A rotor, row by row in Fourier space

(a) A particle on a ring has H = p² + V on 2π-periodic functions, with p = −i d/dθ and V = −2 cos θ + (1/2) cos 2θ. Enclose its lowest energy E₀.
(b) As in (a), with H = (p − 1/2)² + V.

Bounds are rounded outwards (lower ones down, upper ones up). Gaps and percentages come from the rounded numbers as printed.

(a) On e^(inθ), H has the diagonal dₙ = n², with −1 at distance 1 and 1/4 at distance 2. For weights wₙ > 0, 2|ab| ≤ ta² + b²/t with t = wₘ/wₙ on each link shows that H ≥ E if (dₙ − E)wₙ ≥ Σ|Hₙₘ|wₘ, summed over m ≠ n, in every row. Start from w = 1 and raise the weights to the least integers that work.

For E = −4/3 the weights are 2, 6, 10, 6, 2 at n = −2, …, 2, and by symmetry half the rows suffice:
  n = 0: (4/3)·10 = 40/3 ≥ (6 + 6) + (1/4)(2 + 2) = 13
  n = 1: (7/3)·6 = 14 ≥ (10 + 2) + (1/4)(6 + 1) = 55/4
  n = 2: (16/3)·2 = 32/3 ≥ (6 + 1) + (1/4)(10 + 1) = 39/4
Further out w = 1, the left side is at least 31/3 and the right at most 19/4. So E₀ ≥ −4/3 > −1.3334.

For E = −19/15 the weights are 2, 9, 30, 51, 30, 9, 2 at n = −3, …, 3, and by symmetry half the rows suffice:
  n = 0: (19/15)·51 = 323/5 ≥ (30 + 30) + (1/4)(9 + 9) = 129/2
  n = 1: (34/15)·30 = 68 ≥ (51 + 9) + (1/4)(30 + 2) = 68
  n = 2: (79/15)·9 = 237/5 ≥ (30 + 2) + (1/4)(51 + 1) = 45
  n = 3: (154/15)·2 = 308/15 ≥ (9 + 1) + (1/4)(30 + 1) = 71/4
Further out w = 1, the left side is at least 259/15 and the right at most 11/2. So E₀ ≥ −19/15 > −1.2667.

The amplitudes 1, 7, 14, 7, 1 from n = −2 give E₀ ≤ [4 + 49 + 49 + 4 − 2(7 + 98 + 98 + 7) + (1/2)(14 + 49 + 14)]/(1 + 49 + 196 + 49 + 1) = −551/592 < −0.9307.

So −1.2667 ≤ E₀ ≤ −0.9307, a gap of 60% of the zero-point energy (0.564). Numerically (uncertified) E₀ ≈ −0.93551. On the same scale the lower bounds −1.3334 and −1.2667 miss it by 71% and 59%, and the upper by 0.85%. Weights ignore the links' signs, and so can't pass about −1.2534, the numerical level with every link made negative.

(b) On e^(inθ), H has the diagonal dₙ = (n − 1/2)², with −1 at distance 1 and 1/4 at distance 2.

For E = −4/3 the weights are 3, 7, 7, 3 at n = −1, …, 2, and by symmetry half the rows suffice:
  n = 1: (19/12)·7 = 133/12 ≥ (7 + 3) + (1/4)(3 + 1) = 11
  n = 2: (43/12)·3 = 43/4 ≥ (7 + 1) + (1/4)(7 + 1) = 10
Further out w = 1, the left side is at least 91/12 and the right at most 6. So E₀ ≥ −4/3 > −1.3334.

For E = −19/15 the weights are 3, 12, 31, 31, 12, 3 at n = −2, …, 3, and by symmetry half the rows suffice:
  n = 1: (91/60)·31 = 2821/60 ≥ (31 + 12) + (1/4)(12 + 3) = 187/4
  n = 2: (211/60)·12 = 211/5 ≥ (31 + 3) + (1/4)(31 + 1) = 42
  n = 3: (451/60)·3 = 451/20 ≥ (12 + 1) + (1/4)(31 + 1) = 21
Further out w = 1, the left side is at least 811/60 and the right at most 29/4. So E₀ ≥ −19/15 > −1.2667.

The amplitudes 1, 4, 4, 1 from n = −1 give E₀ ≤ [9/4 + 4 + 4 + 9/4 − 2(4 + 16 + 4) + (1/2)(4 + 4)]/(1 + 16 + 16 + 1) = −63/68 < −0.9264.

So −1.2667 ≤ E₀ ≤ −0.9264, a gap of 59% of the zero-point energy (0.573). Numerically (uncertified) E₀ ≈ −0.92735. On the same scale the lower bounds −1.3334 and −1.2667 miss it by 71% and 59%, and the upper by 0.17%. Weights ignore the links' signs, and so can't pass about −1.2500, the numerical level with every link made negative.